Bounds on the charge gap of a C₁₀H₁₀ hydrocarbon with one pentagon in the Pariser–Parr–Pople model

The molecule is C₁₀H₁₀, with the SMILES C=CC1=CC=C(C=C)C1=C. Its 10 carbons, numbered in that order, have one π orbital each, and the 10 bonds are 1–2–…–8, 9–10, 3–9 and 6–9. The Hamiltonian is H = −t Σ hᵢⱼ + U Σ nᵢ↑nᵢ↓ + Σ Vᵢⱼ(nᵢ − 1)(nⱼ − 1), where hᵢⱼ = Σσ (c†ᵢσ cⱼσ + h.c.) hops along a bond. Here t = 2.4 eV and U = 11.26 eV. The geometry is idealized as flat, with bonds of 1.4 Å, regular rings, radial bonds from the rings and 120° angles in the chains; 1–2–3–9 and 9–6–7–8 are trans. The last sum has each pair of atoms once. At r Å apart, Vᵢⱼ is Ohno's form U/√(1 + (Ur/14.4)²) rounded to 0.01 eV, which at the shortest distances gives 7.59 eV at 1.40 Å, 5.54 eV at 2.265 Å and 5.25 eV at 2.425 Å.

E(N) is the lowest energy of this finite lattice model with N π electrons and any spin. We bound Δ = E(11) + E(9) − 2E(10), the model's ionization energy less its electron affinity.

Bounds are rounded outwards (lower ones down, upper ones up). Differences and percentages come from the printed numbers.

The Hückel levels are −5.5921, −3.6770, −2.4000 (twice), −0.8335, 0.4839, 2.4000 (twice), 4.5105 and 5.1082 eV, so 10 free electrons close a shell below a gap of 1.3174 eV. Atom by atom, the frontier orbitals are (0.46, 0.16, −0.41, −0.30, 0.30, 0.41, −0.16, −0.46, 0, 0) at −0.8335 eV and (0.33, −0.07, −0.31, 0.26, 0.26, −0.31, −0.07, 0.33, −0.13, 0.65) at 0.4839 eV. The interaction alone is least for occupations such as 1111111110, 1111111111 and 2111111111, with 9, 10 and 11 electrons.

energy | N = 9 | N = 10 | N = 11 | second difference
free electrons | −28.9717 | −29.8052 | −29.3213 | 1.3174
least interaction energy | 0 | 0 | 11.26 | 11.26
best determinant found (upper bounds) | −21.953 | −19.406 | −11.095 | 5.764
Lanczos vector (upper bounds) | −23.132 | −21.015 | −12.264 | 6.634

The Lanczos vectors have spins 1/2, 0 and 1/2. To prove Δ > 0, lower bounds on E(9) and E(11) must add up to more than 2×(−21.015) = −42.030 eV. For each N we minimize ⟨H⟩ over moments for which ⟨A†B⟩ is a positive semidefinite matrix and ⟨A†(Σnᵢ − N)⟩ = 0, averaging over the symmetry (1↔8, 2↔7, 3↔6, 4↔5), and verify the dual solution in interval arithmetic. For N = 9 and 11 every multiplet has a member with total Sᶻ = ½, so that is fixed too. Rung 0 draws A and B from 1, cᵢσ, nᵢ, nᵢ↑nᵢ↓, cᵢ↑cᵢ↓ and the spins Sᵢ, and each later rung adds a family, all together with adjoints, spin-rotated images and i ↔ j.

rung | added | most moments | seconds | E(9) ≥ | E(10) ≥ | E(11) ≥ | Δ ≥ | Δ ≤
0 | – | 331 | 0.7 | −30.603 | −29.475 | −19.734 | −8.307 | 23.554
1 | nᵢ↓cᵢ↑ on the 10 atoms | 473 | 0.9 | −27.235 | −24.896 | −16.245 | −1.450 | 14.396
2 | c†ᵢσ cⱼσ′ and cᵢσ cⱼσ′ on the 10 bonds | 1235 | 7.4 | −24.799 | −22.559 | −13.719 | 3.512 | 9.722
3 | Sᶻᵢcⱼ↑ + S⁻ᵢcⱼ↓ on the 10 bonds | 1691 | 14 | −24.379 | −22.041 | −13.367 | 4.284 | 8.686
4 | nᵢcⱼ↑ on the 10 bonds | 2428 | 32 | −23.978 | −21.749 | −12.988 | 5.064 | 8.102
5 | c†ⱼ↓cᵢ↑cᵢ↓ on the 10 bonds | 3408 | 70 | −23.830 | −21.640 | −12.850 | 5.350 | 7.884

Rung 2 is the first to prove Δ > 0. By the last, 10 electrons are favoured over both 9 and 11 for every chemical potential between −21.015 + 23.830 = 2.815 and −12.850 + 21.015 = 8.165 eV. From rung 2 on, the interaction provably widens the free gap of 1.3174 eV. The last brackets on the three energies are 0.698, 0.625 and 0.586 eV wide, which makes that on Δ 2.534 eV wide, or 38% of the trial states' |Δ|.

Rung 4 gives these bounds when it is told less about the sector.

rung 4 with | E(9) ≥ | E(10) ≥ | E(11) ≥ | Δ ≥ | Δ ≤
no condition on Sᶻ | −24.170 | −21.749 | −13.189 | 4.671 | 8.102
only ⟨Σnᵢ⟩ = N | −24.170 | −21.749 | −13.189 | 4.671 | 8.102

These are some of the last rung's uncertified moments, with the symmetry-averaged trial states' in brackets.

moment | N = 9 | N = 10 | N = 11
⟨n₁⟩ | 0.805 (0.799) | 1.007 (1.010) | 1.192 (1.189)
⟨n₂⟩ | 0.976 (0.996) | 0.997 (0.999) | 0.985 (0.956)
⟨n₃⟩ | 0.903 (0.883) | 1.032 (1.046) | 1.125 (1.148)
⟨n₄⟩ | 0.922 (0.932) | 1.005 (1.002) | 1.105 (1.116)
⟨n₉⟩ | 1.038 (1.064) | 0.982 (0.975) | 1.014 (1.019)
⟨n₁₀⟩ | 0.750 (0.717) | 0.936 (0.910) | 1.172 (1.163)
Σ⟨nᵢ↑nᵢ↓⟩ | 1.414 (1.520) | 1.731 (1.804) | 2.402 (2.482)

For the plain Hubbard model on the same graph, in units of t, rung 4 gives:

model | E(9) | E(10) | E(11) | Δ ≥ | trial Δ | Δ ≤
Hubbard, U = 1t | [−10.305, −10.251] | [−10.159, −10.101] | [−9.470, −9.428] | 0.427 | 0.523 | 0.639
Hubbard, U = 2t | [−8.960, −8.794] | [−8.383, −8.208] | [−7.124, −6.996] | 0.332 | 0.626 | 0.976
Hubbard, U = 4t | [−7.185, −6.794] | [−5.944, −5.601] | [−3.314, −3.010] | 0.703 | 1.398 | 2.084